Magnetization steps of spins 1 on a ring of 11

All 11 sites have spin s = 1. H = Σ J Sᵢ·Sⱼ over 11 bonds:
J = 1 on 1–2, 1–11, 2–3, 3–4, 4–5, 5–6, 6–7, 7–8, 8–9, 9–10, 10–11
Bound the lowest energy E(S) of each total spin. With M the total Sᶻ, which M are provably the ground state's in H − hM?

Bounds on E(S) are rounded outwards (lower ones down, upper ones up), and the largest ε is rounded up. Gaps, steps and percentages come from the printed numbers.

The polarized state has E(11) = 11×1 = 11. A magnon Σ uᵢS⁻ᵢ lowers this by ε if εuᵢ = Σⱼ J sⱼ(uᵢ − uⱼ). Here Σⱼ J sⱼ is 2 on every site, which leads to ε(ε⁵ − 11ε⁴ + 44ε³ − 77ε² + 55ε − 11)² = 0. The largest ε is just under 3.919 (2-fold). With each spin split into 2s spins 1/2, magnons are bosons whose hard cores and SᶻSᶻ repulsion (J > 0) only raise the energy, so E(11 − k) ≥ 11 − 3.919k, and ε is the saturation field.

For S = 3, split H − 2M into solvable pieces, whose minima add up to a lower bound. S(A) sums the spins on the sites A, and a ⊗ b → c gives the sizes of two spins and of their sum. M′ is a piece's own M:
  S₁·S₂ − M′ is least at 1 ⊗ 1 → 0: −2 − 1×0 = −2; likewise S₁·S₁₁, S₂·S₃, S₃·S₄, S₄·S₅, S₅·S₆, S₆·S₇, S₇·S₈, S₈·S₉, S₉·S₁₀ and S₁₀·S₁₁
The pieces' fields total 2×1 = 2 on every site. The sum is −11×2 = −22, so at M = S, E(S) ≥ −22 + 2S.

A moment bound minimizes ⟨H⟩ requiring only ⟨O†O⟩ ≥ 0 for spin polynomials O of a given degree (at degree 3, scalars and vectors on connected sites), and that S² acts as S(S+1) in the moments used. From degree 2 it also uses two facts about a sector's lowest state: ⟨[H, Sᵢ·Sⱼ×Sₖ]⟩ = 0, and ⟨[O, [H, O]]⟩ ≥ 0 for O = Σ c Sᵢ·Sⱼ. At S = 3 the sizes are 5 (<0.1 s), 95 (0.1 s) and 171 (0.2 s) moments. Certified bounds on E(S), with the pieces retuned for each S:
S | multiplets | magnons ≥ | pieces ≥ | degree 1 ≥ | degree 2 ≥ | degree 3 ≥ | trial ≤
10 | 10 | 7.081 | 7.000 | −1.514 | 6.705 | 7.015 | 7.082
9 | 55 | 3.162 | 3.000 | −5.077 | 2.775 | 3.099 | 3.318
8 | 209 | −0.757 | −1.000 | −8.284 | −0.788 | −0.479 | −0.159
7 | 605 | −4.676 | −5.000 | −11.134 | −3.983 | −3.680 | −3.284
6 | 1397 | −8.595 | −9.000 | −13.628 | −6.807 | −6.515 | −6.057
5 | 2640 | −12.514 | −12.000 | −15.765 | −9.258 | −8.990 | −8.492
4 | 4125 | −16.433 | −14.000 | −17.547 | −11.329 | −11.098 | −10.583
3 | 5313 | −20.352 | −16.000 | −18.972 | −13.008 | −12.825 | −12.310
2 | 5500 | −24.271 | −16.500 | −20.041 | −14.269 | −14.136 | −13.656
1 | 4213 | −28.190 | −16.500 | −20.753 | −15.087 | −14.993 | −14.632
0 | 1585 | −32.109 | −16.500 | −21.109 | −15.468 | −15.388 | −15.336

Relative to the spectrum's width, about 11 + 15.336 = 26.336, the worst gaps to the trial energies are 64% for magnons (at S = 0), 14% for pieces (at S = 3), 33% for degree 1 (at S = 10), 2.9% for degree 2 (at S = 5) and 2.0% for degree 3 (at S = 3).

M = S is lowest wherever its trial energy − hS is below the lower bound − hS′ of every other spin S′. That proves these steps below saturation:
  M = 0 between h = 0 and −14.993 + 15.336 = 0.343
This, at M = 0, spans 8.8% of the saturation field. The table leaves M = 1, 2, 3, 4, 5, 6, 7, 8, 9 and 10 undecided.